Order of two Bloch levels at Γ in a tetragonal lattice with space group P4₃

A particle in the infinite continuum has H = −∇² + V, with

V = −0.2 C₁ − 0.2 C₂ + 0.2 C₃
C₁ = cos x + cos y
C₂ = sin x sin z + sin y cos z
C₃ = sin(x + y) cos z + sin(x − y) sin z

The coordinates are the phases bᵢ·r of the cell's reciprocal basis, so ∇² = ∂x² + ∂y² + 1.5∂z², with energies in units of ħ²b₁²/2m. Reciprocal vectors G = (h, j, l) have integer entries, and |G|² = h² + j² + 1.5l².

At Bloch vector k = (0, 0, 0), sector A is even under (x, y, z) → (−y, x, z + 3π/2). Sector B is odd under (−y, x, z + 3π/2). Bound their lowest levels, E_A and E_B, and Δ = E_B − E_A.

Bounds and percentage ranges are rounded outwards (lower limits down, upper ones up). Percentages, and bounds on Δ for this V, come from the printed numbers.

Term by term V ≥ −(0.2×2 + 0.2×2 + 0.2×2) = −1.2, and subdividing the cell proves V ≥ v = −0.491.

Sector A has symmetrized waves of kinetic energy 0, 1, 2, …, of which eleven are needed.

function | kinetic energy t | mean square
f₁ = 1 | 0 | 1
f₂ = cos x + cos y | 1 | 1
f₃ = cos x cos y | 2 | 1/4
f₄ = sin x sin z + sin y cos z | 2.5 | 1/2
f₅ = sin x cos z − sin y sin z | 2.5 | 1/2
f₆ = sin(x + y) sin z − sin(x − y) cos z | 3.5 | 1/2
f₇ = sin(x + y) cos z + sin(x − y) sin z | 3.5 | 1/2
f₈ = cos 2x + cos 2y | 4 | 1
f₉ = sin 2x sin z + sin 2y cos z | 5.5 | 1/2
f₁₀ = sin(2x + y) cos z + sin(x − 2y) sin z | 6.5 | 1/2
f₁₁ = sin(2x − y) sin z + sin(x + 2y) cos z | 6.5 | 1/2

C₁f₁ = f₂
C₂f₁ = f₄
C₃f₁ = f₇
Vf₁ = −0.2 f₂ − 0.2 f₄ + 0.2 f₇
C₁f₂ = f₁ + 2 f₃ + (1/2) f₈
C₂f₂ = (1/2) f₆ + (1/2) f₇ + (1/2) f₉
C₃f₂ = (1/2) f₄ + (1/2) f₅ + (1/2) f₁₀ + (1/2) f₁₁
Vf₂ = −0.2 f₁ − 0.4 f₃ + 0.1 f₄ + 0.1 f₅ − 0.1 f₆ − 0.1 f₇ − 0.1 f₈ − 0.1 f₉ + 0.1 f₁₀ + 0.1 f₁₁

So f₁ has energy θ = 0, and squared couplings (after normalization) w₂ = 0.2² = 0.04, w₄ = 0.2²/2 = 0.02 and w₇ = 0.2²/2 = 0.02. Orthogonal to f₁ and f₂, H ≥ t + v ≥ 2 − 0.491 = 1.509. So E = −0.0526 is a lower bound if the Schur complement of H − E on f₁ and f₂ is nonnegative. Each other function lowers that by at most the product of its couplings over t + v − E, which leaves [[a, b], [b, c]], with
a = 0.0526 − 0.02/2.0616 − 0.02/3.0616 ≥ 0.03636
c = 1.0526 − 0.04/1.5616 − 0.01/2.0616 − 0.01/3.0616 − 0.01/3.5616 − 0.005/5.0616 − 0.01/6.0616 ≥ 1.01342
|b| = |−0.2 + 0.01/2.0616 + 0.01/3.0616| ≤ 0.19189
As a > 0 and ac ≥ b², E_A ≥ −0.0526. From above, f₁ + u f₂ has energy (−0.4 u + u²)/(1 + u²), and u = 0.19 gives E_A ≤ −0.0385.

Sector B starts at t = 1, 2, 2.5, …, of which 16 are needed.

function | t | mean square
g₁ = cos x − cos y | 1 | 1
g₂ = sin x sin z − sin y cos z | 2.5 | 1/2
g₃ = sin x cos z + sin y sin z | 2.5 | 1/2
g₄ = sin(x + y) sin z + sin(x − y) cos z | 3.5 | 1/2
g₅ = sin(x + y) cos z − sin(x − y) sin z | 3.5 | 1/2
g₆ = cos 2x − cos 2y | 4 | 1
g₇ = cos(2x − y) − cos(x + 2y) | 5 | 1
g₈ = sin 2x sin z − sin 2y cos z | 5.5 | 1/2
g₉ = cos 2z | 6 | 1/2
g₁₀ = sin(2x + y) cos z − sin(x − 2y) sin z | 6.5 | 1/2
g₁₁ = sin(2x − y) sin z − sin(x + 2y) cos z | 6.5 | 1/2
g₁₂ = cos x cos 2z + cos y cos 2z | 7 | 1/2
g₁₃ = cos x sin 2z + cos y sin 2z | 7 | 1/2
g₁₄ = cos 2x cos 2z + cos 2y cos 2z | 10 | 1/2
g₁₅ = cos(2x + y) sin 2z + cos(x − 2y) sin 2z | 11 | 1/2
g₁₆ = cos(2x − y) cos 2z + cos(x + 2y) cos 2z | 11 | 1/2

C₁g₁ = (1/2) g₆
C₂g₁ = −(1/2) g₄ + (1/2) g₅ + (1/2) g₈
C₃g₁ = −(1/2) g₂ − (1/2) g₃ + (1/2) g₁₀ + (1/2) g₁₁
Vg₁ = −0.1 g₂ − 0.1 g₃ + 0.1 g₄ − 0.1 g₅ − 0.1 g₆ − 0.1 g₈ + 0.1 g₁₀ + 0.1 g₁₁
C₁g₂ = (1/2) g₄ − (1/2) g₅ + (1/2) g₈
C₂g₂ = −(1/4) g₆ − (1/2) g₉ + (1/4) g₁₄
C₃g₂ = −(1/4) g₁ − (1/4) g₇ − (1/4) g₁₂ + (1/4) g₁₃ − (1/4) g₁₅ + (1/4) g₁₆
Vg₂ = −0.05 g₁ − 0.1 g₄ + 0.1 g₅ + 0.05 g₆ − 0.05 g₇ − 0.1 g₈ + 0.1 g₉ − 0.05 g₁₂ + 0.05 g₁₃ − 0.05 g₁₄ − 0.05 g₁₅ + 0.05 g₁₆

Here θ = 1, and w₂ = 0.1²/2 = 0.005, w₃ = 0.1²/2 = 0.005, w₄ = 0.1²/2 = 0.005, w₅ = 0.1²/2 = 0.005, w₆ = 0.1² = 0.01, w₈ = 0.1²/2 = 0.005, w₁₀ = 0.1²/2 = 0.005 and w₁₁ = 0.1²/2 = 0.005. Keeping g₁ and g₂, with E = 0.9803 below 2 − 0.491:
a = 0.0197 − 0.005/1.0287 − 0.01/2.0287 − 0.01/2.5287 − 0.005/4.0287 − 0.01/5.0287 ≥ 0.00272
c = 0.75985 − 0.01/2.0287 − 0.0025/2.5287 − 0.0025/3.5287 − 0.005/4.0287 − 0.005/4.5287 − 0.0025/5.5287 − 0.00125/8.5287 − 0.0025/9.5287 ≥ 0.75001
|b| = |−0.05 + 0.01/2.0287 + 0.005/2.5287 − 0.005/4.0287| ≤ 0.04434
As a > 0 and ac ≥ b², E_B ≥ 0.9803. From above, g₁ + u g₂ has energy (1 − 0.1 u + 1.25 u²)/(1 + 0.5 u²), and u = 0.067 gives E_B ≤ 0.9967.

So far 1.0188 ≤ Δ ≤ 1.0493, which already puts A lower. Now let P project on a sector's n functions of least kinetic energy, listed above or not. Ritz's upper bound ignores the rest. Schur's lower bound keeps the couplings to them, but lowers V to −0.491 among them. Aronszajn's lowers W = V + 0.491 ≥ 0 to WP(PWP)⁻¹PW, and also bounds the second level, which Temple's inequality needs.

sector | n | Ritz (upper) | Schur | Aronszajn | Temple | (upper − best lower)/splitting | time
A | 1 | 0.000 | −0.084 | −0.073 | −0.125 | 7.1% | 4 ms
A | 3 | −0.039 | −0.053 | −0.052 | −0.072 | 1.3% | 4 ms
A | 7 | −0.04971 | −0.04995 | −0.04995 | −0.05088 | 0.023% | 5 ms
A | 16 | −0.049909 | −0.049924 | −0.049924 | −0.050021 | 0.0015% | 5 ms
B | 1 | 1.000 | 0.978 | 0.979 | 0.911 | 2.0% | 4 ms
B | 4 | 0.994 | 0.981 | 0.982 | 0.958 | 1.2% | 4 ms
B | 9 | 0.9869 | 0.9835 | 0.9835 | 0.9708 | 0.33% | 5 ms
B | 22 | 0.983920 | 0.983908 | 0.983908 | 0.983810 | 0.0012% | 6 ms

Hence 1.033817 ≤ Δ ≤ 1.033844, and A is lower. Among all the levels at this k (uncertified), E_A is band 1 and E_B is band 5.

First-order perturbation theory gives Δ = 1. Second order gives 0 − 0.04/1 − 0.02/2.5 − 0.02/3.5 ≈ −0.053714 for A, which is provably too low, by about 0.37% of |Δ|. For B it gives 1 − 0.01/1.5 − 0.01/2.5 − 0.01/3 − 0.005/4.5 − 0.01/5.5 ≈ 0.983071, which is provably too low, by 0.080% to 0.083% of |Δ|.

With λV in place of V, the two unrounded second-order sums predict Δ ≈ 1 + 0.03678 λ².

λ | predicted | certified Δ
−1 | 1.04 | [1.03, 1.04]
0.25 | 1.00 | [1.00, 1.01]
0.5 | 1.01 | [1.00, 1.01]
1 | 1.04 | [1.03, 1.04]
2 | 1.15 | [1.12, 1.13]
4 | 1.59 | [1.36, 1.37]